Handy–Bessis bounds for the potential −4/r + r (five dimensions, ℓ = 0)

A particle in five dimensions has H = ½p² + V(r), with V = −4/r + r and ħ = m = 1. Its angular momentum is ℓ = 0. Bound the lowest level of this sector, E₀.

Bounds, including derived ones, are rounded outwards (lower ones down, upper ones up). Widths and widening factors come from the printed numbers.

The reduced radial function u obeys −0.5u″ + Uu = Eu, with U = r⁻² − 4r⁻¹ + r, and vanishes at the origin like r². The lowest state has no node, so μₜ = ∫rᵗ Gu dr, with G = r², are the moments of a positive measure. For a test function Gh, (H − E)Gh = GR with
  R = −0.5h″ − 2r⁻¹h′ + (r − 4r⁻¹ − E)h.
At E = E₀, ∫GRu dr = 0. Taking h = rᵗ gives
  μₜ₊₁ − Eμₜ − 4μₜ₋₁ − 0.5t(t + 3)μₜ₋₂ = 0
With μ₀ = 1, in terms of E and μ₁,
  μ₋₁ = −0.25E + 0.25μ₁
  μ₂ = 4 − 0.5E + 0.5μ₁ + Eμ₁
  μ₃ = 5 + 4E − 0.5E² + 4μ₁ + 0.5Eμ₁ + E²μ₁
  μ₄ = 16 + 3E + 4E² − 0.5E³ + 11μ₁ + 8Eμ₁ + 0.5E²μ₁ + E³μ₁
  μ₅ = 76 + 25E + E² + 4E³ − 0.5E⁴ + 23μ₁ + 27Eμ₁ + 12E²μ₁ + 0.5E³μ₁ + E⁴μ₁

Their Hankel matrix must be positive, also when weighted by r⁻¹. For instance,
  μ₂ − μ₁² = 4 − 0.5E + 0.5μ₁ + Eμ₁ − μ₁² ≥ 0
  μ₁μ₃ − μ₂² = −16 + 4E − 0.25E² + μ₁ − 3.5Eμ₁ + 0.5E²μ₁ + 3.75μ₁² − 0.5Eμ₁² ≥ 0
Where that fails, some h has R > 0, which the integral above forbids at E₀. At E = −1.1,
  h = r⁷ + 3000r⁶ − 45000r⁵ + 284000r⁴ − 972000r³ + 1931000r² − 2146000r + 1064000
  h′ = 7r⁶ + 18000r⁵ − 225000r⁴ + 1136000r³ − 2916000r² + 3862000r − 2146000
  h″ = 42r⁵ + 90000r⁴ − 900000r³ + 3408000r² − 5832000r + 3862000
  R = r⁸ + 3001.1r⁷ − 41704r⁶ + 222465r⁵ − 560600r⁴ + 625800r³ − 109900r² − 272600r + 99400 + 36000r⁻¹
R is positive for r > 0, with minimum 430 at r ≈ 2.32. As h > 0 too, the local energy E + R/h exceeds E, and E₀ > −1.1 (Barta).
At E = −0.5,
  h = r⁵ − 14r⁴ + 80r³ − 232r² + 343r − 206.6
  h′ = 5r⁴ − 56r³ + 240r² − 464r + 343
  h″ = 20r³ − 168r² + 480r − 464
  R = r⁶ − 13.5r⁵ + 69r⁴ − 156r³ + 103r² + 172.9r − 315.3 + 140.4r⁻¹
R is positive for r > 0, with minimum 0.26 at r ≈ 2.32. Here h changes sign at r ≈ 2.10. Kept only where h < 0, so that hR < 0, the test function is a trial state of energy below E, so E₀ < −0.5.
The table has the best bounds found as more moments are used, each with an exactly checked h. Diagonalization guides the search for E. The interval's width is relative to the first excitation energy in this sector, E₁ − E₀ ≈ 2.29.

moments up to | matrix size | E₀ | width | seconds
r² | 2 | none | — | 0.02
r⁴ | 3 | [−11.2, 0.9] | 5.3 | 0.04
r⁶ | 4 | [−2.8, −0.61] | 0.96 | 0.04
r⁸ | 5 | [−1.05, −0.876] | 0.076 | 0.04
r¹⁰ | 6 | [−0.8967, −0.882] | 0.0064 | 0.05
r¹² | 7 | [−0.8941, −0.8905] | 0.0016 | 0.05
r¹⁴ | 8 | [−0.893505, −0.89333] | 7.6×10⁻⁵ | 0.07
r¹⁶ | 9 | [−0.893505, −0.893470] | 1.5×10⁻⁵ | 0.08
r²⁰ | 11 | [−0.89347841, −0.89347819] | 9.6×10⁻⁸ | 0.1

With moments up to r⁸: leaving out the matrix weighted by r⁻¹ widens the interval to [−1.5, −0.876], by a factor of 3.6. Any positive factor may multiply both the measure and the test function, which changes the recursion. With moments up to r⁸, and factors scaled to the diagonalized state's size:

factor | E₀ | width
exp(−r) | [−0.89395, −0.8891] | 0.0021
exp(−3r) | [−0.89362, −0.893465] | 6.8×10⁻⁵
exp(−6r) | [−3.6, −0.83] | 1.2

With the factor exp(−3r),
  R = −0.5h″ + (3 − 2r⁻¹)h′ + (r − 4.5 + 2r⁻¹ − E)h
  μₜ₊₁ − [4.5 + E]μₜ + (3t + 2)μₜ₋₁ − 0.5t(t + 3)μₜ₋₂ = 0
At E = −0.8943,
  h = r⁵ − 6.1r⁴ − 2r³ + 28.9r² + 107.6r + 107.7
  h′ = 5r⁴ − 24.4r³ − 6r² + 57.8r + 107.6
  h″ = 20r³ − 73.2r² − 12r + 57.8
  R = r⁶ − 9.7057r⁵ + 36.99477r⁴ − 69.2886r³ + 66.79527r² − 31.07332r + 5.16611 + 0.2r⁻¹
R is positive for r > 0, with minimum 0.020 at r ≈ 0.624. Also h > 0, so E₀ > −0.8943.
At E = −0.874,
  h = r³ − 2.6r² − 7r − 6.9
  h′ = 3r² − 5.2r − 7
  h″ = 6r − 5.2
  R = r⁴ − 6.226r³ + 13.4276r² − 11.318r + 3.0194 + 0.2r⁻¹
R is positive for r > 0, with minimum 0.030 at r ≈ 0.810. Here h changes sign at r ≈ 4.50, so E₀ < −0.874.

moments up to | E₀ with this factor | width | seconds
r² | ≥ −1.03 | — | 0.02
r⁴ | [−0.97, −0.879] | 0.040 | 0.03
r⁶ | [−0.89398, −0.8902] | 0.0017 | 0.03
r⁸ | [−0.89362, −0.893465] | 6.8×10⁻⁵ | 0.04
r¹⁰ | [−0.89347862, −0.893472] | 2.9×10⁻⁶ | 0.05
r¹² | [−0.89347860, −0.89347831] | 1.3×10⁻⁷ | 0.06

Together, these bounds put E₀ in [−0.89347841, −0.89347831].

Perturbation theory about the Coulomb potential −6/r, whose lowest state is r² exp(−3r), multiplies that state by 1 + h₁ + h₂ + …, with
  h₁ = (6r − r²)/6
  h₂ = (294r² − 104r³ + 9r⁴)/648
Its partial sums, of the terms as rounded, compare with the best bounds on E₀ as follows.

order | energy term | sum | (sum − nearer bound)/(E₁ − E₀)
0 and 1 | −2/3 ≈ −0.66666667 | −0.66666667 | 0.099
2 | −29/108 ≈ −0.26851852 | −0.93518519 | −0.018
3 | 245/5832 ≈ 0.04200960 | −0.89317559 | 1.3×10⁻⁴
4 | 365/314928 ≈ 0.00115900 | −0.89201659 | 6.4×10⁻⁴
5 | ≈ −0.00146565 | −0.89348224 | −1.7×10⁻⁶
6 | ≈ −0.00011261 | −0.89359485 | −5.1×10⁻⁵

Let E* be the lowest level for ℓ = 1. With test functions r³ exp(−3r) h,
  R = −0.5h″ + (3 − 3r⁻¹)h′ + (r − 4.5 + 5r⁻¹ − E)h
  μₜ₊₁ − [4.5 + E]μₜ + (3t + 5)μₜ₋₁ − 0.5t(t + 5)μₜ₋₂ = 0
  μ₋₁ = 0.9 + 0.2E − 0.2μ₁
  μ₂ = −5.3 + 0.6E + 3.9μ₁ + Eμ₁
  μ₃ = −16.85 − 2.6E + 0.6E² + 6.55μ₁ + 8.4Eμ₁ + E²μ₁
At E = 1,
  h = r³ + 100r² + 50r + 68
  h′ = 3r² + 200r + 50
  h″ = 6r + 200
  R = r⁴ + 94.5r³ − 486r² + 881r − 674 + 190r⁻¹
R is positive for r > 0, with minimum 3.5 at r ≈ 1.68. Also h > 0, so E* > 1.
At E = 1.043,
  h = r⁵ + 20r⁴ − 100r³ − 80r² − 263r − 122
  h′ = 5r⁴ + 80r³ − 300r² − 160r − 263
  h″ = 20r³ + 240r² − 600r − 160
  R = r⁶ + 14.457r⁵ − 190.86r⁴ + 789.3r³ − 1579.56r² + 1655.809r − 867.754 + 179r⁻¹
R is positive for r > 0, with minimum 0.11 at r ≈ 1.49. Here h changes sign at r ≈ 5.07, so E* < 1.043.
Moments up to r¹² put E* in [1.04025313, 1.0402552], and E* − E₀ in [1.93373144, 1.93373361].